A Landau-level droplet of seven spin-polarized fermions at L = 35 with Gaussian repulsion: bounds from smaller clusters

Seven spin-polarized fermions in the plane are restricted to one Landau level, with orbitals of angular momentum 0, 1, 2, … and total angular momentum L = 35, which leaves 105 states. A pair of relative angular momentum m (odd) has the energy V_m = (9/10)^m, as for a Gaussian potential in the lowest level. Bound the least interaction energy E.

Bounds are rounded outwards (lower ones down, upper ones up), the certificate's constant down, and the first term of each S(x) up. Gaps come from the printed numbers.

The energy is Σ V_m n_m, where n_m ≥ 0 is the mean number of pairs with that m, so conditions on the n_m bound it from below. The m of the 21 pairs sum to 7/2 times the part of L that isn't in the centre of mass, so Σ m n_m ≤ 7·35/2 = 122.5, a mean m ≤ 35/6. The optimum, on the convex hull of V_m, is n₅ = 12.25 and n₇ = 8.75, with V₅ ≈ 0.5905 and V₇ ≈ 0.4783, so E ≥ 12.25·0.5905 + 8.75·0.4783 → 11.418.

The guiding-centre structure factor at wave number √x is a mean square. Averaged over directions, that says S(x) = 3.5 exp(x/2) + Σ n_m L_m(x) ≥ 0, with Laguerre's L_m. With the first term rounded up, that optimum has S(0.6) ≈ 4.73 + 12.25·(−0.534) + 8.75·(−0.504) ≈ −6.2. Imposing it at 19 points up to x = 5 gives 12.065, at n₁ ≈ 5.24, n₅ ≈ 5.96, n₇ ≈ 0.371 and n₉ ≈ 9.43 (rounded afterwards). The rounded certificate is V_m ≥ 0.8896 − 0.049 m + 0.13 L_m(0.5) + 0.0028 L_m(3) for m = 1, 3, …, 35, so E ≥ 21·0.8896 − 0.049·122.5 − 0.13·4.5 − 0.0028·15.69 ≥ 12.050. The unrounded certificate, which isn't printed, proves the stronger 12.065.

Clusters give another bound. Let e_k(M) be the least energy of k particles with angular momentum M. Any k of the seven have the same energy per pair as the whole, and a mean internal M ≤ 35(k − 1)/6, so the lower convex hull of e_k over all M ≤ 35 bounds that energy. Only M near the mean are listed, but the hull also takes in the others, bounded by diagonalization or by the hull for k − 1.
k = 3, mean M ≤ 35/3: for M = 7 to 16, e₃ ≥ 2.1501, 2.0288, 1.8906, 1.8762, 1.7532, 1.6209, 1.6209, 1.5152, 1.3897, 1.3897. The hull rests on M = 9 and 12, so E ≥ (21/3)·[(1/9)·1.8906 + (8/9)·1.6209] ≥ 11.556.
k = 4, mean M ≤ 35/2: for M = 13 to 22, e₄ ≥ 3.9292, 3.7809, 3.7142, 3.5895, 3.4681, 3.3299, 3.2917, 3.1792, 3.068, 2.9384. The hull rests on M = 14 and 18, so E ≥ (21/6)·[(1/8)·3.7809 + (7/8)·3.3299] ≥ 11.851.
k = 5, mean M ≤ 70/3: for M = 19 to 28, e₅ ≥ 6.3507, 6.1757, 6.1061, 5.9525, 5.7996, 5.6774, 5.5188, 5.4584, 5.331, 5.1973. The hull rests on M = 20 and 25, so E ≥ (21/10)·[(1/3)·6.1757 + (2/3)·5.5188] ≥ 12.049.
k = 6, mean M ≤ 175/6: for M = 25 to 34, e₆ ≥ 9.3796, 9.2169, 9.0155, 8.9686, 8.7826, 8.6019, 8.4456, 8.3135, 8.1306, 8.0856. The hull rests on M = 27 and 33, so E ≥ (21/15)·[(23/36)·9.0155 + (13/36)·8.1306] ≥ 12.174.

From above, the best single configuration, in the orbitals 2, 3, 4, 5, 6, 7, 8, has n₁, n₃, …, n₁₅ ≈ 4.73, 3.20, 3.46, 3.43, 2.91, 1.87, 1.02, 0.39 and, from all its unrounded n_m, E ≤ 12.320. Diagonalization gives 4.54, 3.20, 3.55, 3.54, 2.87, 1.86, 1.02, 0.40 and E ≤ 12.251.
bound | largest matrix | E ≥ | gap/12.251 | time
pairs | 1 | 11.418 | 6.8% | –
pairs and S(x) | 1 | 12.065 | 1.5% | 9 ms
k = 3 | 21 | 11.556 | 5.7% | 10 ms
k = 4 | 108 | 11.851 | 3.3% | 30 ms
k = 5 | 377 | 12.049 | 1.6% | 0.1 s
k = 6 | 282 | 12.174 | 0.63% | 60 ms

For L = 32 to 37, the best of these methods, rerun at each L, put E in [12.701, 12.854], [12.518, 12.655], [12.346, 12.475], [12.174, 12.251], [12.002, 12.190], [11.830, 12.016]. So it falls strictly on reaching L = 33, 34 and 35, where the lowest state can't be a centre-of-mass excitation.